Josephson array at offset charge 1/2 on the nbo net: moment bootstrap

On the infinite nbo net (the face and edge centres of a cubic lattice, with square-planar bonds), each site has a phase θ and an integer charge n = −i∂/∂θ. A site has 4 neighbours. With ν = n − 1/2 and θ_ij = θ_i − θ_j,
H = ½ Σ ν_i² − ¼ Σ_⟨ij⟩ cos θ_ij.
Bound the ground-state energy per site, e.

Bounds and proved ranges are rounded outwards (lower ends down, upper ends up). Gaps come from the rounded bounds.

A first lower bound is an uncertainty relation. Let C + iS = ¼ Σ_j exp i(θ − θ_j) around a site, so that C² + S² ≤ 1. For A = ν − i(0.6)S, A†A ≥ 0 reads ν² ≥ 0.6C − 0.36S². A site's energy is at least ½ν² − ½C ≥ 0.18C² − 0.2C − 0.18, so e ≥ −53/225. Using instead ν² ≥ 1/4 and C ≤ 1 gives −3/8.

Trial states give the upper bounds −0.0653 from a mean-field product with ⟨n⟩ = 0.50 and |⟨exp iθ⟩| = 0.70; −0.0700 from a product of clusters of 4 sites.

The bootstrap works with the moments of a large periodic lattice's ground state, which stays a ground state when averaged over the space group, complex conjugation, the global phase and (θ, ν) → (−θ, −ν). Let 1 be a neighbour of site 0, with a prime for another such neighbour, and average over the choices. Products are Weyl-ordered. Then
e = ½⟨ν²⟩ − ½⟨cos(θ₀ − θ₁)⟩.
Minimizing this under constraints that the ground state obeys gives a lower bound. For any operators O, the matrix ⟨O†O′⟩ is positive (positivity), and ⟨[H, O]⟩ = 0 (stationarity). As no O can lower the energy, the matrix G(O, O′) = ½⟨O†[H, O′] + O′†[H, O]⟩ is positive too (stability). For example,
⟨[H, ν₀ exp i(θ₀ − θ₁)]⟩ = −1/8 − (3/8)⟨cos(θ₁ − θ₁′)⟩ − ⟨ν₀ν₁ cos(θ₀ − θ₁)⟩ + ⟨ν₀² cos(θ₀ − θ₁)⟩ + (1/8)⟨cos(2θ₀ − 2θ₁)⟩ + (3/8)⟨cos(2θ₀ − θ₁ − θ₁′)⟩ = 0
G(ν, ν) = ½⟨cos(θ₀ − θ₁)⟩
G(exp(iθ), exp(iθ)) = 1/2
G(ν exp(iθ), ν exp(iθ)) = 1/8 + (3/2)⟨ν²⟩ + ½⟨cos(θ₀ − θ₁)⟩
G(exp(iθ), ν exp(iθ)) = 1/4 + ⟨ν²⟩

The first rung is positivity for the operators 1, ν₀, and ν_j and exp ±iθ_0j for the 4 neighbours j of site 0. Later rungs add stationarity and stability, which grow with the moments in use, and these groups of operators (not counting any that the first rung has):
phases (17 operators): exp iθ within two steps
far (36 operators): ν and exp iθ_ij on bonds with an end within one step
two-step (36 operators): exp iθ_ik for two-step paths ijk that contain site 0
doubles (44 operators): exp 2iθ_ij on bonds at site 0, and exp ±i(θ_ji + θ_jk) for paths ijk that contain site 0
kicks (26 operators): exp iθ_i times 1, ν_i, ν_j or exp iθ_ij on the same bonds
currents (16 operators): ν_i exp ±iθ_ij there
integers: ⟨O†N(N − 1)O′⟩ is positive for phase factors O, as N = n₀ or n₀ + n_j is a whole number
Each dual certificate is checked in interval arithmetic. Its residual is controlled by a priori bounds from ⟨ν²⟩ ≤ 1.3, which holds because e is at most the energy of n = 0.

Each row keeps the earlier constraints. Where there was a choice, the first column shows the gap that each candidate would leave, and the best was taken. Gaps to −0.0700 are relative to the best trial state's gain over the state n = 0, which is 1/8 + 0.0700 = 0.1950.
gap if added | added | moments | largest matrix | e ≥ | gap | seconds (other candidates excluded)
– | first rung | 10 | 14 | −0.1888 | 61% | 0.02
phases 61%, far 55%, two-step 48%, doubles 41%, kicks 35%, currents 35%, integers 59%, stationarity 61%, stability 61% | kicks | 29 | 26 | −0.1374 | 35% | 0.03
phases 32%, far 34%, two-step 33%, doubles 35%, currents 35%, integers 32%, stationarity 34%, stability 34% | phases | 46 | 38 | −0.1319 | 32% | 0.04
far 32%, two-step 32%, doubles 32%, currents 32%, integers 29%, stationarity 31%, stability 32% | integers | 70 | 38 | −0.1261 | 29% | 0.07
far 28%, two-step 29%, doubles 29%, currents 21%, stationarity 26%, stability 26% | currents | 72 | 38 | −0.1114 | 21% | 0.1
far 21%, two-step 20%, doubles 21%, stationarity 21%, stability 21% | two-step | 162 | 66 | −0.1097 | 20% | 0.2
far 18%, doubles 19%, stationarity 20%, stability 20% | far | 224 | 102 | −0.1054 | 18% | 0.3
doubles 17%, stationarity 17%, stability 18% | doubles | 353 | 146 | −0.1031 | 17% | 0.9
stationarity 16%, stability 16% | stability | 495 | 146 | −0.1006 | 16% | 2
– | stationarity | 495 | 146 | −0.1000 | 15% | 2
The last rung has 46 stationarity equations. Its gap is 21% without integers, 21% without currents, 18% without far, 17% without doubles, 16% without two-step, 16% without stability, 16% without stationarity and still 15% without kicks or without phases.

Some optimal moments of the first and last rungs follow. They are uncertified, and quantities at an optimum use their unrounded values. Extremizing a moment on the last rung, with the energy held below the best trial state's, proves a range for it. A dash marks a first-rung moment that isn't in e.
moment | first rung | last rung | proved range
⟨ν²⟩ | 0.19 | 0.34 | 0.29 to 0.46
⟨cos(θ₀ − θ₁)⟩ | 0.57 | 0.54 | 0.43 to 0.60
⟨ν₀ν₁⟩ | – | −0.05 | −0.13 to 0.04
⟨cos(2θ₀ − 2θ₁)⟩ | – | 0.08 | −0.01 to 0.13
At the last optimum, G(exp(iθ), ν exp(iθ))² ≤ G(exp(iθ), exp(iθ)) G(ν exp(iθ), ν exp(iθ)) reads 0.591² ≤ 0.500 × 0.907. In all, −0.1000 ≤ e ≤ −0.0700.

With kicks, phases, integers, currents and two-step added, at other Josephson couplings:
factor | e ≥ | trial state's e | ⟨ν²⟩
1/4 | 0.077 | 0.089 | 0.249 to 0.307
1/2 | 0.022 | 0.044 | 0.24 to 0.39
2 | −0.421 | −0.348 | 0.29 to 0.89
4 | −1.147 | −1.069 | 0.46 to 1.24